A heptomino in the magnetic field B = 3

· · ■ ·
· ■ ■ ■
■ ■ ■ ·

These unit squares have the origin at the picture's lower left corner. Bound the lowest eigenvalue λ₁ of the continuum (−i∇ − A)², with curl A = B and hard walls.

Bounds, including that on |A|, are rounded outwards (lower ones down, upper ones up). Percentages come from the printed bounds.

The flux is 3×7/2π = 3.34 quanta. Take A = B(0.1x − 0.5y + 0.3, 0.5x − 0.1y − 0.9).

hull corner | A/B | squared
(0, 0) | (0.3, −0.9) | 0.9
(3, 0) | (0.6, 0.6) | 0.72
(4, 1) | (0.2, 1) | 1.04
(4, 2) | (−0.3, 0.9) | 0.9
(3, 3) | (−0.9, 0.3) | 0.9
(2, 3) | (−1, −0.2) | 1.04
(0, 1) | (−0.2, −1) | 1.04

So |A| ≤ 1.02B, and by the triangle inequality no √λₙ moves faster than 1.02 per unit of B. If the bound so carried for level n exceeds Ritz value n − 1, Lehmann–Goerisch restores tight lower bounds below n. Each step thus spends at least one level. At B = 0, where Lehmann–Goerisch starts the chain from Liu's bound on a higher level, 4.1904 ≤ λ₁ ≤ 4.1909. Each row carries one bound to the next field, checks it against the Ritz value below it, and encloses λ₁ there.

at the old B | new B | carried bound | Ritz | λ₁
λ₂₄ ≥ 58.22 | 0.28 | (√58.22 − 0.2856)² ≥ 53.94 | λ₂₃ ≤ 53.12 | 4.196 to 4.197
λ₂₃ ≥ 52.71 | 0.46 | (√52.71 − 0.1836)² ≥ 50.07 | λ₂₂ ≤ 49.61 | 4.206 to 4.207
λ₂₁ ≥ 49.07 | 0.58 | (√49.07 − 0.1224)² ≥ 47.37 | λ₂₀ ≤ 46.92 | 4.215 to 4.217
λ₂₀ ≥ 46.76 | 0.6 | (√46.76 − 0.0204)² ≥ 46.48 | λ₁₉ ≤ 46.02 | 4.217 to 4.218
λ₁₉ ≥ 45.81 | 0.7 | (√45.81 − 0.102)² ≥ 44.43 | λ₁₈ ≤ 44.14 | 4.226 to 4.228
λ₁₇ ≥ 43.31 | 0.82 | (√43.31 − 0.1224)² ≥ 41.71 | λ₁₆ ≤ 41.26 | 4.240 to 4.242
λ₁₆ ≥ 40.97 | 0.94 | (√40.97 − 0.1224)² ≥ 39.41 | λ₁₅ ≤ 38.79 | 4.256 to 4.257
λ₁₅ ≥ 38.50 | 1.04 | (√38.50 − 0.102)² ≥ 37.24 | λ₁₄ ≤ 36.97 | 4.271 to 4.272
λ₁₄ ≥ 36.67 | 1.24 | (√36.67 − 0.204)² ≥ 34.24 | λ₁₃ ≤ 34.08 | 4.305 to 4.306
λ₁₃ ≥ 33.91 | 1.38 | (√33.91 − 0.1428)² ≥ 32.26 | λ₁₂ ≤ 32.05 | 4.332 to 4.333
λ₁₂ ≥ 31.77 | 1.6 | (√31.77 − 0.2244)² ≥ 29.29 | λ₁₁ ≤ 29.11 | 4.380 to 4.382
λ₁₁ ≥ 28.92 | 1.92 | (√28.92 − 0.3264)² ≥ 25.51 | λ₁₀ ≤ 25.28 | 4.463 to 4.465
λ₁₀ ≥ 25.13 | 2 | (√25.13 − 0.0816)² ≥ 24.31 | λ₉ ≤ 24.19 | 4.486 to 4.488
λ₉ ≥ 23.97 | 2.1 | (√23.97 − 0.102)² ≥ 22.98 | λ₈ ≤ 22.75 | 4.517 to 4.518
λ₈ ≥ 22.67 | 2.54 | (√22.67 − 0.4488)² ≥ 18.59 | λ₇ ≤ 18.38 | 4.665 to 4.667
λ₇ ≥ 18.35 | 2.68 | (√18.35 − 0.1428)² ≥ 17.14 | λ₆ ≤ 17.01 | 4.718 to 4.720
λ₆ ≥ 16.98 | 2.96 | (√16.98 − 0.2856)² ≥ 14.70 | λ₅ ≤ 14.58 | 4.832 to 4.833
λ₅ ≥ 14.46 | 3 | (√14.46 − 0.0408)² ≥ 14.15 | λ₄ ≤ 13.58 | 4.84907 to 4.84969

After 18 steps with 1791 quintic functions (12 s), 4.84907 ≤ λ₁ ≤ 4.84969, a width of 0.094% of the magnetic shift, which is about 4.84969 − 4.1904 = 0.65929. Also 7.861 ≤ λ₂ ≤ 7.864 and 11.27 ≤ λ₃ ≤ 11.29. The Landau bound λ₁ ≥ B reaches 62% of λ₁, and the diamagnetic bound, which is the field-free 4.1904, reaches 86%. Uncertified, the field-free state has the position covariance C ≈ [0.191, 0.054; 0.054, 0.171], so its shift B² det C/tr C ≈ 0.740 in the best linear gauge is 1.12 times the true one.